H₂⁺ at a bond length of 4 in a spheroidal cavity, lowest πu state: a moment bootstrap for the energy, and which identities to add

An electron moves around two fixed nuclei on the z axis: A, of charge 1, at z = −2, and B, of charge 1, at z = 2. Its distances are a from A and b from B. A hard wall confines it to a + b ≤ 6. E is the lowest level with angular momentum 1 about the z axis. In atomic units, without the constant Coulomb energy between A and B,
  H = −∇²/2 + V, with V = −1/a − 1/b.
A large variational calculation gives E ≈ 0.89534 (computed). The task is to prove a lower bound without a basis set.

The configurations are |a − b| ≤ 4 ≤ a + b ≤ 6. Let c = (a² + b² − 16)/(2ab), the cosine of the angle between the directions to A and B. The lowest state is unique and has no nodes beyond those that its symmetry forces, so it is χ times a function of a and b that is symmetric in a and b, where χ = x + iy. As ∇²χ = 0, ∇²(χf) = χΔf, where Δf = ∇²f + 2∇χ·∇f/χ. Then
  |∇a|² = 1, |∇b|² = 1, ∇a·∇b = c, Δa = 4/a, Δb = 4/b.

Let ψ be the lowest state, ⟨X⟩ the mean of X with weight |ψ|², and g = ∇ ln(ψ/χ). For any function f, ⟨f(H − E)⟩ = 0, which after integrating by parts reads
  ⟨f|g|²/2 + f(V − E) − Δf/4⟩ = 0.
For any vector field Y, integrating by parts gives
  ⟨Y·g + div Y/2⟩ = 0,
where div includes the weight |χ|², so that div(h∇v) = ∇h·∇v + hΔv. Here Y and ∇f must stay bounded near the charges, have no jumps, and grow at most like a power, so that no boundary term is left. The bootstrap keeps a few of these identities, forgets that they come from a wave function, and allows any probability distribution of the configuration and of g that satisfies them. The bound is the lowest energy of any allowed distribution. An identity that this distribution already satisfies can't improve it alone. One that it violates may not either, if other distributions tie with it. To prove a bound, add the identities with multipliers, so that f and Y become sums. Completing the square in g gives
  ⟨f(V − E) − Δf/4 + div Y/2 − |Y|²/(2f)⟩ ≤ 0, provided that f ≥ 0.
So if the function in these brackets is nowhere negative with E₀ in place of E, then (E − E₀)⟨f⟩ ≥ 0, and E ≥ E₀. “Proved” means that this was verified rigorously for all configurations by Bernstein subdivision. Proved bounds are rounded down, and the gaps and their percentages come from the bounds and E as printed. Limits are for ε → 0⁺, and a vanishing probability can still add to a mean that is large there. The distributions are rounded, so they meet even the kept identities only to within about 3% of their terms.

Each round scans a list of 16 simple identities for single additions, taking each f with its matching Y. It also looks for groups, by adding all the identities up to some degree and, if they gain, dropping the least useful in turn. It sets aside additions that gain too little, are numerically doubtful, or would bring more than 6 new identities or 17 in all. Of the rest it keeps the one with the largest estimate of ln(old gap/new gap)/(n + 1), even if another has a better bound. Here n is the number of identities added, and the gap is to the computed E. Any other additions shown are picked afterwards, and only if their bounds are worse and don't nearly tie. The tests on the distributions also come afterwards, and play no part in the choice.

Start with (1) and (2):
  (1) f = 1: ⟨|g|²⟩/2 − ⟨1/a⟩ − ⟨1/b⟩ − E = 0.
  (2) Y = ∇a + ∇b: ⟨∇a·g⟩ + ⟨∇b·g⟩ + 2⟨1/a⟩ + 2⟨1/b⟩ = 0.
With f = 1 and Y = 0.6∇a + 0.6∇b, E ≥ −0.48 is proved, which leaves a gap of 1.4 to the computed E.
The allowed distribution with the lowest energy is about this one (computed), which no wave function has:
  probability 1 at a = 5, b = 1 (at the wall, on the axis, on the side of B), with g = −0.6∇a − 0.6∇b

Round 1. Some of the candidate identities, tested on this distribution with E = −0.48:
  (3) Y = a²∇b + b²∇a: ⟨b²∇a·g⟩ + ⟨a²∇b·g⟩ + 2⟨a²/b⟩ + 2⟨b²/a⟩ + ⟨ac⟩ + ⟨bc⟩ = 0.
    Here the left side is −1.2 − 30.0 + 50.0 + 0.4 + 5.0 + 1.0 ≈ 25.2.
  (4) f = a + b: ⟨(a + b)|g|²⟩/2 − ⟨1/a⟩ − ⟨1/b⟩ − 2 − ⟨a/b⟩ − ⟨b/a⟩ − E⟨a + b⟩ = 0.
    Here the left side is 4.32 − 0.20 − 1.00 − 2.00 − 5.00 − 0.20 + 2.88 ≈ −1.20.
  (5) f = a² + b²: ⟨(a² + b²)|g|²⟩/2 − 5 − ⟨a²/b⟩ − ⟨a⟩ − ⟨b²/a⟩ − ⟨b⟩ − E⟨a² + b²⟩ = 0.
    Here the left side is 18.7 − 5.0 − 25.0 − 5.0 − 0.2 − 1.0 + 12.5 ≈ −5.0.
  (6) Y = a²∇a + b²∇b: ⟨a²∇a·g⟩ + ⟨b²∇b·g⟩ + 3⟨a⟩ + 3⟨b⟩ = 0.
    Here the left side is −30.0 − 1.2 + 15.0 + 3.0 ≈ −13.2.
  (7) Y = a∇b + b∇a: ⟨b∇a·g⟩ + ⟨a∇b·g⟩ + 2⟨a/b⟩ + 2⟨b/a⟩ + ⟨c⟩ = 0.
    Here the left side is −1.2 − 6.0 + 10.0 + 0.4 + 1.0 ≈ 4.2.
Adding identities to those kept so far would give (computed):
  (3): E ≥ −0.24
  (4): E ≥ 0.09
  (3), (5) and (6): E ≥ 0.00
  (7): E ≥ −0.25
Keep (4). With f = 1 − 0.14a − 0.14b and Y = 0.17∇a + 0.17∇b, E ≥ 0.07 is proved, which leaves a gap of 0.83.

Round 2. Some of the candidate identities:
  (8) Y = a∇a + b∇b: ⟨a∇a·g⟩ + ⟨b∇b·g⟩ + 5 = 0.
  (9) Y = ab∇a + ab∇b: ⟨ab∇a·g⟩ + ⟨ab∇b·g⟩ + ⟨a(5 + c)⟩/2 + ⟨b(5 + c)⟩/2 = 0.
Adding identities to those kept so far would give (computed):
  (8): no gain (meaning under about 1% of what is left to gain)
  (7) and (8): E ≥ 0.31
  (9): no gain
  (7): E ≥ 0.10
Keep (7) and (8). With f = 1 − 0.163a − 0.163b and Y = (0.397 − 0.06a − 0.06b)∇a + (0.397 − 0.06a − 0.06b)∇b, E ≥ 0.3 is proved, which leaves a gap of 0.60.
One more round was tried, but did not end in a better proved bound.

With 5 identities, the gap is 43% of the first one.